A renormalized lower bound for a spin-½ chain with XXZ, XX and X terms

Each site n ∈ ℤ has a spin ½, with Pauli matrices Xₙ, Yₙ, Zₙ, and

H = Σₙ [−XₙXₙ₊₁Zₙ₊₂ + 0.5 XₙXₙ₊₁ − Xₙ].

Bound the ground-state energy per site, e, by consistent marginals that a matrix-product tensor compresses.

Bounds are rounded outwards (lower ones down, upper ones up). Gaps come from the printed numbers.

Take the matrix-product state with A(↑) = [[25, −4], [4, 4]] and A(↓) = [[14, 9], [−9, 12]]. On the entries 11, 12, 22 of a symmetric M, its transfer map M → ΣAMAᵀ is [[821, 52, 97], [−26, 171, 92], [97, −184, 160]], with leading eigenvalue 834.48. Contracting with the left and right fixed points [[0.870, 0.016], [0.016, 0.130]] and [[0.870, −0.016], [−0.016, 0.130]] (shown rounded) gives ⟨XₙXₙ₊₁Zₙ₊₂⟩ = 0.44658, ⟨XₙXₙ₊₁⟩ = 0.57079 and ⟨Xₙ⟩ = 0.78335, so e ≤ −0.9445. Bond dimension χ = 48 gives e ≤ −0.9855. The best product state found has −0.8701, which puts the correlation energy at about 0.1154. Gaps to −0.9855, in brackets below, are fractions of that.

Minimizing the energy over density matrices of a window whose left and right marginals agree gives e ≥ −1.272 on 3 sites (248%), −1.128 on 4 (123%), −1.015 on 5 (26%), −1.003 on 6 (15%) and −1.002 on 7 (14%), the last in 2 s.

Beyond six sites, keep only ω = (1⊗W⊗1)ρ(1⊗W⊗1)ᵀ, of side 4χ², where W sends the inner spins to the product of their matrices: ↑↑ → [[609, −116], [116, 0]], ↑↓ → [[386, 177], [20, 84]], ↓↑ → [[386, −20], [−177, 84]], ↓↓ → [[115, 234], [−234, 63]], and so on. If R and L multiply in one more spin's matrix on the right and on the left, the next length's ω′ ⪰ 0 has tr_right ω′ = (1⊗R)ω(1⊗R)ᵀ and tr_left ω′ = (L⊗1)ω(L⊗1)ᵀ. The true state meets all these conditions whatever the tensor, so each entry below is a lower bound on e. A column ends when it stalls, closes the gap or grows costly.

sites | side of ρ | the tensor above | a χ = 3 tensor with energy −0.9826 | a χ = 4 tensor with energy −0.9836
8 | 256 | −1.001 (13%), 0.2 s | −0.9946 (7.9%), 0.7 s | −0.9907 (4.5%), 5 s
12 | 4096 | −1.001 (13%), 0.3 s | −0.9929 (6.4%), 2 s | −0.9881 (2.3%), 15 s
16 | 65536 | not run | −0.9927 (6.2%), 3 s | −0.9878 (2.0%), 28 s
24 | 2²⁴ | not run | −0.9927 (6.2%), 5 s | −0.9878 (2.0%), 47 s

Compression leaves a gap of 0.0023 at best in this table, 7.2 times smaller than the 0.0165 of seven full sites. A random χ = 2 tensor gives −1.002 (14%) on 12 sites. Altogether −0.9878 ≤ e ≤ −0.9855. The lower bound comes from the table's entry for 24 sites and χ = 4, and the upper from the state with χ = 48, by separate certificates that are not printed.

uncertified mean | optimum on 24 sites, χ = 4 | a trial state of large χ
XₙXₙ₊₁Zₙ₊₂ | 0.4952 | 0.4909
XₙXₙ₊₁ | 0.4011 | 0.4396
Xₙ | 0.6930 | 0.7145